Ising model on the trillium lattice, with J₁, J₂, J₃, J₄ and J₆

The infinite trillium lattice has sites (2,1,−1), (0,0,0), (−1,2,1), (1,−1,2), repeated with periods (4,0,0), (0,4,0) and (0,0,4), with metric R² = x² + y² + z². Each site has a spin σ = ±1, and H = Σ J σᵢσⱼ, counting each pair once, with couplings labelled by symmetry class.

class | R² | example | pairs per site
1 | 6 | (2,1,−1) to (0,0,0) | 3
2 | 14 | (0,0,0) to (3,2,1) | 6
3 | 16 | (0,0,0) to (4,0,0) | 3
4 | 22 | (0,0,0) to (−3,3,2) | 3
6 | 32 | (4,0,0) to (0,4,0) | 3

Bound the ground-state energy per site, E₀, for (J₁, J₂, J₃, J₄, J₆) = (4, −1, −1, −4, 1), (3, −1, −1, 1, 1), (5, 4, −5, 4, 5), (10, 7, 8, 2, 2) and (3, 1, −1, −1, 1).

With spatial averages C = ⟨σᵢσⱼ⟩, the energy per site is E = 3J₁C₁ + 6J₂C₂ + 3J₃C₃ + 3J₄C₄ + 3J₆C₆. An inequality that holds in every state of a small cluster can be averaged over all the cluster's symmetry images. That makes it a linear constraint on these moments in any configuration, periodic or not. Below, a, b, c, … are the values on a cluster's sites, in order, and brackets give the classes of their pairs. Each step adds a constraint that the last optimum violates, and minimizes E again. The steps were picked from a wider search, with the final certificate known.

For (4, −1, −1, −4, 1), E = 12C₁ − 6C₂ − 3C₃ − 12C₄ + 3C₆. Term by term, E ≥ −36 at the moments (C₁, C₂, C₃, C₄, C₆) = (−1, 1, 1, 1, −1).
On the triangle a (1,−1,−2), b (0,0,0), c (3,2,1) [ab in class 1; bc in 2; ac in 4], ⟨(a+b−c)²⟩ = 3 + 2C₁ − 2C₂ − 2C₄ ≥ 1, as the sum is odd, so L₁ = 1 + C₁ − C₂ − C₄ ≥ 0. It was −2 at the last optimum; now linear programming gives E ≥ −24 at (−1, −1, 1, 1, −1).
On the triangle a (1,3,−2), b (0,0,0), c (4,0,0) [ab in 2; bc in 3; ac in 4], (a+b−c)² ≥ 1 gives L₂ = 1 + C₂ − C₃ − C₄ ≥ 0. It was −2; now E ≥ −18 at (−1, 0, 1, 0, −1).
On (−2,1,−1), (0,0,0), (−1,2,1) [all pairs in class 1], (a+b+c)² ≥ 1 gives L₃ = 1 + 3C₁ ≥ 0. It was −2; now E ≥ −16 at (−1/3, 1/3, 1, 1/3, −1).
On (0,0,0), (4,0,0), (0,4,0) [ab, ac in 3; bc in 6], (b+c−a)² ≥ 1 gives L₄ = 1 − 2C₃ + C₆ ≥ 0. It was −2, but (−1/3, −1/6, 0, 5/6, −1) still reaches −16.
On (0,0,0), (4,0,0), (2,−3,3) [ab in 3; ac, bc in 4], (a+b−c)² ≥ 1 gives L₅ = 1 + C₃ − 2C₄ ≥ 0. It was −2/3; now E ≥ −14 at (−1/3, 1/6, 0, 1/2, −1).
On a (1,−1,−2), b (0,0,0), c (4,0,0), d (3,2,1), e (1,3,2) [ab, cd, de in 1; ac, bd, be in 2; bc in 3; ad, ce in 4; ae in 6], ⟨(a+b−c−d+e)²⟩ = 5 + 2C₁ − 2C₂ − 2C₃ − 4C₄ + 2C₆ ≥ 1, so L₆ = 2 + C₁ − C₂ − C₃ − 2C₄ + C₆ ≥ 0. It was −1/2; now E ≥ −13 at (−1/3, 0, 1/3, 2/3, 0).
The certificate is E + 13 = (15/4)L₁ + (3/4)L₂ + (7/4)L₃ + (3/4)L₅ + 3L₆, in which no term is negative. From above, a search of periodic cells suggests σ = −1 only where y − z ≡ 0, 1, 5, 6, 10, 12 mod 16 (16-site cell). Per cell 32 of 48, 48 of 96, 16 of 48, 8 of 48 and 24 of 48 pairs are antiparallel, which matches the optimum, so E₀ = −13.
Relative to the ordering energy (a uniformly random configuration’s energy minus this one’s), 13, the gap went 177%, 85%, 38%, 23%, 23%, 7.7%, 0, and dropping one constraint reopens it to 23% (L₁), 7.7% (L₂), 27% (L₃), 7.7% (L₅) or 7.7% (L₆). For general couplings the multipliers are (−18J₂ − 6J₃ − 3J₄ − 21J₆)/4 on L₁, (6J₂ − 6J₃ − 3J₄ − 9J₆)/4 on L₂, (4J₁ + 6J₂ + 2J₃ + J₄ + 3J₆)/4 on L₃, (6J₂ + 6J₃ − 3J₄ + 3J₆)/4 on L₅ and 3J₆ on L₆. Varying J₄ alone, the proof holds for −11 ≤ J₄ ≤ −3. Below −11 the structure is beaten by σ = +1 everywhere, with moments (1, 1, 1, 1, 1). Above −3 it is beaten by σ = +1 only where z ≡ 0 mod 3 (12-site cell), with moments (−1/3, 1/9, 5/9, 5/9, 1/9).

For (3, −1, −1, 1, 1), E = 9C₁ − 6C₂ − 3C₃ + 3C₄ + 3C₆. With L₁ to L₆, E ≥ −15 at (−1/3, 1, 0, −1, −1).
On (4,0,0), (0,4,0), (1,3,2) [bc in 1; ac in 4; ab in 6], (a+b+c)² ≥ 1 gives L₇ = 1 + C₁ + C₄ + C₆ ≥ 0. It was −4/3; now E ≥ −13 at (−1/3, 1, 2/3, −1, 1/3).
On (0,0,0), (3,2,1), (1,3,2) [bc in 1; ab, ac in 2], (b+c−a)² ≥ 1 gives L₈ = 1 + C₁ − 2C₂ ≥ 0. It was −4/3; now E ≥ −9 at (−1/3, 1/3, 2/3, −1, 1/3).
On the sites of L₂, (a−b+c)² ≥ 1 gives L₉ = 1 − C₂ − C₃ + C₄ ≥ 0. It was −1; now E ≥ −8 at (−1/3, 1/3, 1/3, −1/3, −1/3).
On a (0,0,0), b (4,0,0), c (3,2,1), d (1,−1,2), e (1,3,2) [ad, bc, ce in 1; ac, ae, bd, cd in 2; ab, de in 3; be in 4], ⟨(b+c+e−a−d)²⟩ = 5 + 6C₁ − 8C₂ − 4C₃ + 2C₄ ≥ 1, so L₁₀ = 2 + 3C₁ − 4C₂ − 2C₃ + C₄ ≥ 0. It was −4/3; now E ≥ −48/7 at (−1/3, 1/3, −1/21, 5/21, −19/21).
On (4,0,0), (0,4,0), (0,0,4) [all pairs in class 6], (a+b+c)² ≥ 1 gives L₁₁ = 1 + 3C₆ ≥ 0. It was −12/7; now E ≥ −6 at (−1/3, 1/3, −1/3, −1/3, −1/3).
The certificate is E + 6 = L₃ + (3/2)L₇ + (3/2)L₁₀ + (1/2)L₁₁. Take σ = −1 only where 2x + y + z ≡ 0, 5, 7 mod 8 (8-site cell). Per cell 16 of 24, 16 of 48, 16 of 24, 16 of 24 and 16 of 24 pairs are antiparallel, which matches the optimum, so E₀ = −6.
Relative to the ordering energy, 6, the gap went 150%, 117%, 50%, 33%, 14%, 0, and dropping one constraint reopens it to 33% (L₃), 17% (L₇), 33% (L₁₀) or 14% (L₁₁). The simpler choice of σ = −1 only where x ≡ 0 mod 2 (4-site cell) has moments (−1/3, −1/3, 1, −1/3, 1), so the certificate's nonzero terms are L₇ = 4/3 and L₁₁ = 4, and it lies (3/2)·(4/3) + (1/2)·4 = 4 above the lower bound.

For (5, 4, −5, 4, 5), E = 15C₁ + 24C₂ − 15C₃ + 12C₄ + 15C₆. With L₁ to L₁₁, E ≥ −46 at (−1/3, −1, 2/3, −1, 1/3).
On (4,0,0), (0,4,0), (2,1,3) [ac in 2; bc in 4; ab in 6], (a+b+c)² ≥ 1 gives L₁₂ = 1 + C₂ + C₄ + C₆ ≥ 0. It was −2/3; now E ≥ −41 at (−1/3, −1, 1, −1, 1).
On (0,0,0), (4,0,0), (3,2,1) [bc in 1; ac in 2; ab in 3], (a−b+c)² ≥ 1 gives L₁₃ = 1 − C₁ + C₂ − C₃ ≥ 0. It was −2/3; now E ≥ −103/3 at (−1/3, −7/9, 5/9, −1/3, 1/9).
On (1,3,−2), (0,0,0), (3,2,1) [all pairs in class 2], (a+b+c)² ≥ 1 gives L₁₄ = 1 + 3C₂ ≥ 0. It was −4/3; now E ≥ −29 at (−1/3, −1/3, 5/9, −7/9, 1/9).
On the sites of L₁, (a+b+c)² ≥ 1 gives L₁₅ = 1 + C₁ + C₂ + C₄ ≥ 0. It was −4/9; now E ≥ −27 at (−1/3, −1/3, 1/3, −1/3, −1/3).
On a (4,0,0), b (0,4,0), c (3,2,1), d (1,3,2), e (2,1,3) [ac, bd, cd, ce, de in 1; ae, bc in 2; ad, be in 4; ab in 6], ⟨(a+b+c+d+e)²⟩ = 5 + 10C₁ + 4C₂ + 4C₄ + 2C₆ ≥ 1, so L₁₆ = 2 + 5C₁ + 2C₂ + 2C₄ + C₆ ≥ 0. It was −4/3; now E ≥ −47/2 at (0, −1/3, 1/2, −2/3, 0).
On a (0,0,0), b (4,0,0), c (0,4,0), d (3,2,1), e (1,3,2), f (2,1,3), g (0,0,4) [bd, ce, de, df, ef, fg in 1; ad, ae, af, bf, cd, eg in 2; ab, ac, ag in 3; be, cf, dg in 4; bc, bg, cg in 6], ⟨(b+c+d+e+f+g−a)²⟩ = 7 + 12C₁ − 6C₃ + 6C₄ + 6C₆ ≥ 1, so L₁₇ = 1 + 2C₁ − C₃ + C₄ + C₆ ≥ 0. It was −1/6; now E ≥ −67/3 at (1/9, −1/3, 5/9, −7/9, 1/9).
The certificate is E + 67/3 = (7/2)L₄ + (1/2)L₉ + 4L₁₂ + (41/6)L₁₄ + (15/2)L₁₇. Take σ = −1 only where z ≡ 0, 1, 2 mod 6 (12-site cell). Per cell 16 of 36, 48 of 72, 8 of 36, 32 of 36 and 16 of 36 pairs are antiparallel, which matches the optimum, so E₀ = −67/3.
Relative to the ordering energy, 67/3, the gap went 106%, 84%, 54%, 30%, 21%, 5.2%, 0, and dropping one constraint reopens it to 6.0% (L₄), 12% (L₁₂), 22% (L₁₄) or 5.2% (L₁₇). Dropping just L₉ costs nothing. For general couplings the multipliers are (2J₆ − J₁ − 2J₃ − 2J₄)/2 on L₄, (4J₄ − J₁ − 2J₃ − 4J₆)/2 on L₉, J₃ + J₄ + 2J₆ − J₁ on L₁₂, (J₁ + 12J₂ − 4J₃ + 2J₄ − 8J₆)/6 on L₁₄ and 3J₁/2 on L₁₇. Varying J₃ alone, the proof holds for −9 ≤ J₃ ≤ −9/2. Below −9 the structure is beaten by σ = −1 only where x ≡ 0 mod 2 (4-site cell), with moments (−1/3, −1/3, 1, −1/3, 1).

For (10, 7, 8, 2, 2), E = 30C₁ + 42C₂ + 24C₃ + 6C₄ + 6C₆. With L₁ to L₁₇, E ≥ −46 at (−1/3, −1/3, −1, 0, 1/3).
On a (1,−1,−2), b (−2,1,−1), c (2,1,−1), d (0,0,0), e (−1,−2,1), f (−1,2,1), g (1,−1,2) [ac, ad, bd, bf, cd, de, df, dg, eg in 1; ab, ae, be, cf, cg, fg in 2; ag, bc, ef in 3; af, bg, ce in 4], ⟨(a+b+c−d+e+f+g)²⟩ = 7 − 6C₁ + 12C₂ + 6C₃ + 6C₄ ≥ 1, so L₁₈ = 1 − C₁ + 2C₂ + C₃ + C₄ ≥ 0. It was −1/3; now E ≥ −124/3 at (−1/3, −1/3, −7/9, 1/9, 1/9).
On a (−2,1,−1), b (2,1,−1), c (0,0,0), d (4,0,0), e (0,4,0), f (−1,2,1), g (3,2,1), k (1,−1,2), l (1,3,2), m (2,1,3), o (0,0,4), add these lines, whose means follow the arrows:
  2(cf + ck) + bc + bd + dg + ef + el + fl + gl + gm + km + ko + lm + mo − ac → 15C₁
  3cg + 2(cl + cm) + be + bf + bk + bl + dk + dm + eg + fk + fm + fo + gk + lo → 19C₂
  3co + 2(cd + ce) + ab + bm + fg + kl → 11C₃
  2go + dl + em → 4C₄
  de + do + eo → 3C₆
  df + ek − (ag + ao) → 0, in a further class 5, with R² = 30
Over 2¹¹ states the least sum is −8, so L₁₉ = 8 + 15C₁ + 19C₂ + 11C₃ + 4C₄ + 3C₆ ≥ 0. It was −100/9; now E ≥ −1340/71 at (5/213, −1/3, −115/213, 49/213, 1).
On the sites of L₁₉, add:
  7(cf + ck) + 5(fl + gl + ko) + 4bc + 2(bd + bg + dg + ef + el + gm + km + lm + mo) − 3(ac + af) → 45C₁
  7(cg + cl) + 5(fk + fo + gk + lo) + 4cm + 2(be + bf + bk + bl + dk + dm + eg + fm) → 54C₂
  7co + 5(fg + kl) + 4(cd + ce) + 2bm → 27C₃
  5go + 2(dl + em) − 3(ak + al) → 3C₄
  2(de + do + eo) → 6C₆
  2(bo + df + ek) − 3(ag + ao) → 0, in class 5
Over 2¹¹ states the least sum is −21, so L₂₀ = 7 + 15C₁ + 18C₂ + 9C₃ + C₄ + 2C₆ ≥ 0. It was −272/213; now E ≥ −315/17 at (19/102, −25/102, −28/51, 23/102, −1/3).
On a (0,0,0), b (4,0,0), c (0,4,0), d (4,4,0), e (3,2,1), f (1,3,2), g (2,1,3), k (0,0,4), l (4,0,4), m (0,4,4), o (4,4,4), add:
  be + cf + de + fm + gk + gl → 6C₁
  ae + af + ag + bg + ce + df + el + eo + fk + fo + gm + go → 12C₂
  3(ab + ac + ak + bd + bl + cd + cm + do + kl + km + lo + mo) → 36C₃
  bf + cg + dg + ek + em + fl → 6C₄
  3(bc + bk + ck + dl + dm + lm) → 18C₆
Over 2¹¹ states the least sum is −18, so L₂₁ = 3 + C₁ + 2C₂ + 6C₃ + C₄ + 3C₆ ≥ 0. It was −70/51; now E ≥ −18 at (0, 0, −1, 0, 1).
The certificate is E + 18 = (3/70)L₅ + (219/140)L₁₈ + (24/35)L₁₉ + (39/28)L₂₀ + (27/70)L₂₁. Take σ = −1 only where x + y + z ≡ 0, 2 mod 8 (8-site cell). Per cell 12 of 24, 24 of 48, 24 of 24, 12 of 24 and 0 of 24 pairs are antiparallel, which matches the optimum, so E₀ = −18.
Relative to the ordering energy, 18, the gap went 156%, 130%, 4.9%, 2.9%, 0, and dropping one constraint reopens it to 7.2% (L₁₈), 8.3% (L₁₉), 4.9% (L₂₀) or 2.9% (L₂₁). Dropping just L₅ costs nothing. The simpler choice of σ = −1 only where x ≡ 0 mod 2 (4-site cell) has moments (−1/3, −1/3, 1, −1/3, 1), so the certificate's nonzero terms are L₅ = 8/3, L₁₈ = 4/3, L₁₉ = 28/3, L₂₀ = 20/3 and L₂₁ = 32/3, and it lies (3/70)·(8/3) + (219/140)·(4/3) + (24/35)·(28/3) + (39/28)·(20/3) + (27/70)·(32/3) = 22 above the lower bound.

For (3, 1, −1, −1, 1), E = 9C₁ + 6C₂ − 3C₃ − 3C₄ + 3C₆. With L₁ to L₂₁, E ≥ −148/19 at (−1/3, −5/19, 1/3, 23/57, −1/3).
On a (−1,−2,−3), b (−1,2,−3), c (1,3,−2), d (−2,1,−1), e (2,1,−1), f (−4,0,0), g (0,0,0), k (−4,4,0), l (0,4,0), m (−1,−2,1), o (−1,2,1), p (−3,−1,2), r (−2,1,3), s (2,1,3), add:
  2(dg + do + go) + bc + ce + cl + fp + mp + pr → 12C₁
  ad + ag + be + bl + cd + cg + co + dk + dp + el + fm + fr + gp + gs + ko + mr + op + os → 18C₂
  −(ab + am + bo + de + dr + es + fg + fk + gl + kl + mo + rs) → −12C₃
  −(ae + af + bk + kr + ls + ms) → −6C₄
  2(ao + ds + gk) → 6C₆
Over 2¹⁴ states the least sum is −14, so L₂₂ = 7 + 6C₁ + 9C₂ − 6C₃ − 3C₄ + 3C₆ ≥ 0. It was −30/19; now E ≥ −348/49 at (−1/3, −25/147, 19/147, 83/147, −1/3).
On a (2,1,−1), b (0,0,0), c (4,0,0), d (3,−2,1), e (3,2,1), f (1,−1,2), g (2,1,3) [ab, ac, ae, bf, cd, ce, df, eg, fg in 1; ad, af, bd, be, bg, cf, cg, dg, ef in 2; ag, bc, de in 3], ⟨(a+b+c+d+e+f+g)²⟩ = 7 + 18C₁ + 18C₂ + 6C₃ ≥ 1, so L₂₃ = 1 + 3C₁ + 3C₂ + C₃ ≥ 0. It was −8/21; now E ≥ −7 at (−1/3, −1/12, 1/4, 7/12, −1/3).
On the sites of L₁₇, ⟨(a−b−c+d+e+f−g)²⟩ = 7 − 6C₃ − 6C₄ + 6C₆ ≥ 1, so L₂₄ = 1 − C₃ − C₄ + C₆ ≥ 0. It was −1/6; now E ≥ −20/3 at (−1/3, −1/9, 1/3, 5/9, −1/9).
The certificate is E + 20/3 = (4/3)L₃ + (1/3)L₂₂ + L₂₃ + 2L₂₄. Take σ = −1 only where 4y + z ≡ 0, 1, 2, 4, 9, 10, 15, 17, 18, 19, 20, 23 mod 24 (24-site cell). Per cell 48 of 72, 80 of 144, 24 of 72, 24 of 72 and 48 of 72 pairs are antiparallel, and the moments are (−1/3, −1/9, 1/3, 1/3, −1/3), so E₀ = −20/3.
Relative to the ordering energy, 20/3, the gap went 17%, 6.5%, 5.0%, 0, and dropping one constraint reopens it to 9.4% (L₃), 2.9% (L₂₂), 5.9% (L₂₃) or 5.0% (L₂₄). The simpler choice of σ = −1 only where 4y + 3z ≡ 0, 2, 3, 5, 6, 7, 8, 17, 18, 19 mod 20 (20-site cell) has moments (−1/3, −1/15, 1/5, 7/15, −1/3), so the certificate's nonzero term is L₂₂ = 4/5, and it lies (1/3)·(4/5) = 4/15 above the lower bound.

The searches whose results were kept took 2 s.